A donor with 37 nuclei, in a field

An electron spin 1/2 has H = 100 Sᶻ + Σ A S·I (model values, MHz) with 1 × ³¹P (I = 1/2, A = 10), 12 × ²⁹Si (I = 1/2, A = 8) and 24 × ²⁹Si (I = 1/2, A = 4). Bound the lowest energy E at M = Sᶻ + Σ Iᶻ = −11, 0 and 9.

Bounds are rounded outwards (lower ones down, upper ones up), and the pieces' minima and the coefficients in Hψ/ψ are rounded down. Gains and percentages come from the printed bounds.

A star of bonds has no sign problem, so by Perron–Frobenius each group's total spin K is maximal in the lowest state, K = (1/2, 6, 12). Give each a piece A S·K + βSᶻ − μm, with m = Sᶻ + Kᶻ. These sum to H − μM if Σβ = 100 + 2μ, and then E ≥ μM + the sum of their minima. Their lower Breit–Rabi levels are −A/4 − μm − ½√(A²(K+½)² + 2Aβm + β²), or AK/2 ± β/2 − μm in the stretched states m = ±(K+½). With μ = 0, β = (33, 48, 19) gives E ≥ −19.741 − 50.042 − 34.945 = −104.728 at every M.

Barta's bound is E ≥ min Hψ/ψ for any ψ > 0, with the off-diagonal elements made negative. View a group as 2K qubits with n up, and take ψ = Π zⁿ. To the diagonal energy, flip-flops add −Σ|A|z(2K − n)/2 with the electron up, and −Σ|A|n/(2z) with it down.

M = −11. The basis state Sᶻ = −1/2, Kᶻ = (1/2, 1, −12) gives E ≤ −(100 + 10×1/2 + 8×1 − 4×12)/2 = −32.5. With μ = −2.8 the minima are:
  A = 10, β = 4.4, at m = 0: −2.5 − ½√(10² + 4.4²) ≥ −7.963
  A = 8, β = 38, at m = −3/2: −2 − 4.2 − ½√(52² − 912 + 38²) ≥ −34.643
  A = 4, β = 52, at m = −19/2: −1 − 26.6 − ½√(50² − 3952 + 52²) ≥ −45.292
So E ≥ −7.963 − 34.643 − 45.292 + 30.8 = −57.098. With z = (1.58, 1.12, 0.36), Hψ/ψ is at least:
  electron up, Σn = 7: −79.44 + 12.9n₁ + 8.48n₂ + 2.72n₃, least at (0, 0, 7): −60.4
  electron down, Σn = 8: 0.5 − 8.165n₁ − 7.572n₂ − 7.556n₃, least at (1, 7, 0): −60.669
So E ≥ −60.669 by Barta. Diagonalizing 32 states certifies [−50.9423, −50.9422], with ⟨Kᶻ⟩ ≈ (−0.03, −1.48, −9.23).

M = 0. The basis state Sᶻ = −1/2, Kᶻ = (1/2, 6, −6) gives E ≤ −(100 + 10×1/2 + 8×6 − 4×6)/2 = −64.5. With μ = −1.7 the minima are:
  A = 10, β = 10, at m = 0: −2.5 − ½√(10² + 10²) ≥ −9.572
  A = 8, β = 28, at m = 3/2: −2 + 2.55 − ½√(52² + 672 + 28²) ≥ −31.700
  A = 4, β = 58.6, at m = −5/2: −1 − 4.25 − ½√(50² − 1172 + 58.6²) ≥ −39.754
So E ≥ −9.572 − 31.700 − 39.754 = −81.026. With z = (2, 2, 2), Hψ/ψ is at least:
  electron up, Σn = 18: −202.5 + 15n₁ + 12n₂ + 6n₃, least at (0, 0, 18): −94.5
  electron down, Σn = 19: 0.5 − 7.5n₁ − 6n₂ − 3n₃, least at (1, 12, 6): −97
So E ≥ −97 by Barta. Diagonalizing 52 states certifies [−75.8071, −75.8070], with ⟨Kᶻ⟩ ≈ (0.28, 2.77, −2.67).

M = 9. The basis state Sᶻ = −1/2, Kᶻ = (1/2, 6, 3) gives E ≤ −(100 + 10×1/2 + 8×6 + 4×3)/2 = −82.5. With μ = −1.3 the minima are:
  A = 10, β = 16.4, at m = 0: −2.5 − ½√(10² + 16.4²) ≥ −12.105
  A = 8, β = 23, at m = 9/2: −2 + 5.85 − ½√(52² + 1656 + 23²) ≥ −31.111
  A = 4, β = 58, at m = 9/2: −1 + 5.85 − ½√(50² + 2088 + 58²) ≥ −39.737
So E ≥ −12.105 − 31.111 − 39.737 − 11.7 = −94.653. With z = (3.09, 3.99, 8.97), Hψ/ψ is at least:
  electron up, Σn = 27: −638.03 + 20.45n₁ + 19.96n₂ + 19.94n₃, least at (0, 3, 24): −99.59
  electron down, Σn = 28: 0.5 − 6.619n₁ − 5.003n₂ − 2.223n₃, least at (1, 12, 15): −99.5
So E ≥ −99.59 by Barta. Diagonalizing 40 states certifies [−90.1800, −90.1799], with ⟨Kᶻ⟩ ≈ (0.41, 4.66, 4.37).

Each bound's distance from the upper end of E's enclosure, relative to that end's gain below the basis state. The last two bounds optimize a log ψ that is quadratic in the n's:
M | gain | pieces | Barta | quadratic, lower | quadratic, upper
−11 | 18.4422 | 33% | 53% | −51.023 (0.44%) | −50.9420 (<0.01%)
0 | 11.307 | 46% | 187% | −76.57 (6.7%) | −75.8029 (0.036%)
9 | 7.6799 | 58% | 123% | −91.31 (15%) | −90.1733 (0.086%)